A correlation in the Ising antiferromagnet in a field on a two-dimensional net with coordination 2 and 4

The infinite net has sites A, B and C in each cell (x,y). The bonds are A–B, A–B(1,0), A–B(1,−1), A–C(0,−1), B–C and their translates, where a bare letter means cell 0. Each site has a spin + or −, and δᵢⱼ is 1 for equal spins and 0 otherwise, while uᵢ is 1 for + and 0 for −. The Boltzmann weight has a factor (2/3)^δᵢⱼ for each bond and (5/2)^uᵢ for each site. Up to a shift of the energy's zero, that is H = −ΣJσᵢσⱼ − hΣσᵢ with βJ = −0.203 and βh = 0.458. Bound ⟨δᵢⱼ⟩ on sites B and C, averaged over the lattice's symmetries, in any periodic Gibbs state.

Bounds are rounded outwards (lower ones down, upper ones up), and the gaps between them come from the printed numbers.

Averaging over lattice symmetries keeps a state Gibbs. In a Gibbs state any finite set of free sites has Boltzmann probabilities given its boundary (the Dobrushin–Lanford–Ruelle equations), but the boundary's distribution is unknown. So any quantity's average lies between its least and greatest conditional mean, and terms that average to zero by symmetry may be added to it first. The tables give these conditional means, with one boundary state for each distinct row of means, and in each ⟨X⟩ is the wanted average.

Let site 0 = C be free, with the boundary 1 = A(0,1), 2 = B. Take X = (δ₀₁ + δ₀₂)/2.
boundary | odds +:− | X
++ | 10:9 | 10/19
+− | 5:2 | 1/2
−− | 45:8 | 8/53
X is least at −−, so ⟨X⟩ ≥ 8/53. X is greatest at ++, so ⟨X⟩ ≤ 10/19.

Let site 0 = A be free, with the boundary 1 = B, 2 = B(1,0), 3 = B(1,−1), 4 = C(0,−1). Take X = δ₀₄, Y = u₀ and V = (u₁ + u₂ + u₃)/3. By symmetry ⟨Y⟩ = ⟨V⟩.
boundary | odds +:− | X | Y | V | X + (1/6)(Y − V) | X − (2/7)(Y − V)
++++ | 40:81 | 40/121 | 40/121 | 1 | 53/242 | 0.522
+++− | 10:9 | 9/19 | 10/19 | 1 | 0.395 | 81/133
++−+ | 10:9 | 10/19 | 10/19 | 2/3 | 0.503 | 0.566
++−− | 5:2 | 2/7 | 5/7 | 2/3 | 0.294 | 0.272
+−−+ | 5:2 | 5/7 | 5/7 | 1/3 | 0.778 | 0.605
+−−− | 45:8 | 8/53 | 45/53 | 1/3 | 0.237 | 0.004
−−−+ | 45:8 | 45/53 | 45/53 | 0 | 0.991 | 0.606
−−−− | 405:32 | 32/437 | 405/437 | 0 | 0.228 | −0.192
X + (1/6)(Y − V) is least at ++++, so ⟨X⟩ ≥ 53/242. X − (2/7)(Y − V) is greatest at +++−, so ⟨X⟩ ≤ 81/133.

Let sites 0 = C(0,−1) and 1 = A be free, with the boundary 2 = B(0,−1), 3 = B, 4 = B(1,0), 5 = B(1,−1). Take X = δ₀₁, Y = u₁, V = (u₂ + u₃ + u₄ + u₅)/4 and W = δ₀₂. By symmetry ⟨Y⟩ = ⟨V⟩ and ⟨X⟩ = ⟨W⟩.
boundary | odds ++:+−:−+:−− | X | Y | V | W | X − (5/44)(Y − V) + (3/26)(X − W) | X − (10/53)(Y − V) + (1/35)(X − W)
++++ | 200:405:180:162 | 362/947 | 380/947 | 1 | 605/947 | 0.421 | 0.4879
+++− | 50:45:45:18 | 34/79 | 95/158 | 3/4 | 95/158 | 0.428 | 0.454
++−− | 50:20:45:8 | 58/123 | 95/123 | 1/2 | 70/123 | 0.429 | 0.417
+−−− | 450:80:405:32 | 482/967 | 855/967 | 1/4 | 530/967 | 0.42066 | 0.377
−+++ | 200:405:80:72 | 272/757 | 280/757 | 3/4 | 152/757 | 0.421 | 0.436
−++− | 50:45:20:8 | 58/123 | 70/123 | 1/2 | 28/123 | 0.492 | 0.465
−+−− | 225:90:90:16 | 241/421 | 315/421 | 1/4 | 106/421 | 0.553 | 0.4876
−−−− | 2025:360:810:64 | 0.641 | 0.870 | 0 | 0.268 | 0.585 | 0.4875
X − (5/44)(Y − V) + (3/26)(X − W) is least at +−−−, so ⟨X⟩ ≥ 0.4206. X − (10/53)(Y − V) + (1/35)(X − W) is greatest at ++++, so ⟨X⟩ ≤ 0.4879.

Let sites 0 = B(0,−1), 1 = C(0,−1) and 2 = A be free, with the boundary 3 = A(0,−1), 4 = A(−1,−1), 5 = A(−1,0), 6 = B, 7 = B(1,0), 8 = B(1,−1). Take X = (δ₀₁ + δ₁₂)/2, Y = (u₀ + u₂)/2 and V = (u₃ + u₄ + u₅ + u₆ + u₇ + u₈)/6. By symmetry ⟨Y⟩ = ⟨V⟩.
boundary | X | Y | V | X − (4/41)(Y − V) | X − (2/17)(Y − V)
++++++ | 0.368076 | 0.381866 | 1 | 0.42838 | 0.441
+++++− | 0.414 | 0.485 | 5/6 | 0.448 | 0.455
++++−− | 0.4547 | 0.5757 | 2/3 | 0.464 | 0.465
+++−−− | 0.48188 | 0.63647 | 1/2 | 0.469 | 0.46582
++−++− | 0.4473 | 0.5880 | 2/3 | 0.455 | 0.457
++−+−− | 141/296 | 0.678 | 1/2 | 0.459 | 0.455
++−−−− | 113/228 | 0.738 | 1/3 | 0.456 | 0.448
+−−+−− | 0.495 | 0.767 | 1/3 | 0.453 | 0.444
+−−−−− | 0.507 | 0.825 | 1/6 | 0.443 | 0.430
−−−−−− | 0.515 | 0.883 | 0 | 0.429 | 0.411
X − (4/41)(Y − V) is least at ++++++, so ⟨X⟩ ≥ 0.4283. X − (2/17)(Y − V) is greatest at +++−−−, so ⟨X⟩ ≤ 0.4659.

Using every such identity gives a linear program for the boundary states' probabilities. Each row below adds one set of free sites, which replaces any that it contains. Gaps are relative to |⟨δᵢⱼ⟩ − 1/2|, the distance from random states, which is 0.0451 at the last row's midpoint.
region added | unknowns | ⟨δᵢⱼ⟩ ≥ | ⟨δᵢⱼ⟩ ≤ | gap | time
each single site | 15 | 0.370 | 0.507 | 304% | 0.01 s
C(0,−1), A | 12 | 0.436 | 0.488 | 115% | <0.01 s
A, B(1,0) | 36 | 0.441 | 0.472 | 69% | 0.02 s
A, B | 72 | 0.441 | 0.472 | 69% | 0.03 s
B(0,−1), C(0,−1), A | 84 | 0.448 | 0.462 | 31% | 0.03 s
C(0,−1), A, B(1,0) | 100 | 0.448 | 0.461 | 29% | 0.04 s
C(0,−1), A, B(1,0), C(1,0) | 84 | 0.4500 | 0.4601 | 22% | 0.03 s
C(0,−1), A, B, C, A(0,1) | 152 | 0.4533 | 0.4569 | 8.0% | 0.09 s
C(0,−1), A, C, B(1,0), C(1,0), A(0,1) | 256 | 0.4534 | 0.4566 | 7.1% | 0.3 s
C(0,−1), A, B, C, A(0,1), B(0,1), C(0,1) | 264 | 0.4541 | 0.4557 | 3.5% | 0.5 s

In row 9, the range is [0.3980, 0.5751] from one region and its own symmetries alone, [0.4451, 0.4621] with identities between single sites and [0.4533, 0.4566] with those between pairs. With the weight (2/3)^(δᵢⱼ) changed to w^(δᵢⱼ), row 9 gives [0.2742, 0.3733] at w = 1/3, [0.3719, 0.3962] at w = 1/2, [0.5112, 0.5115] at w = 4/5 and [0.5420, 0.5422] at w = 7/8.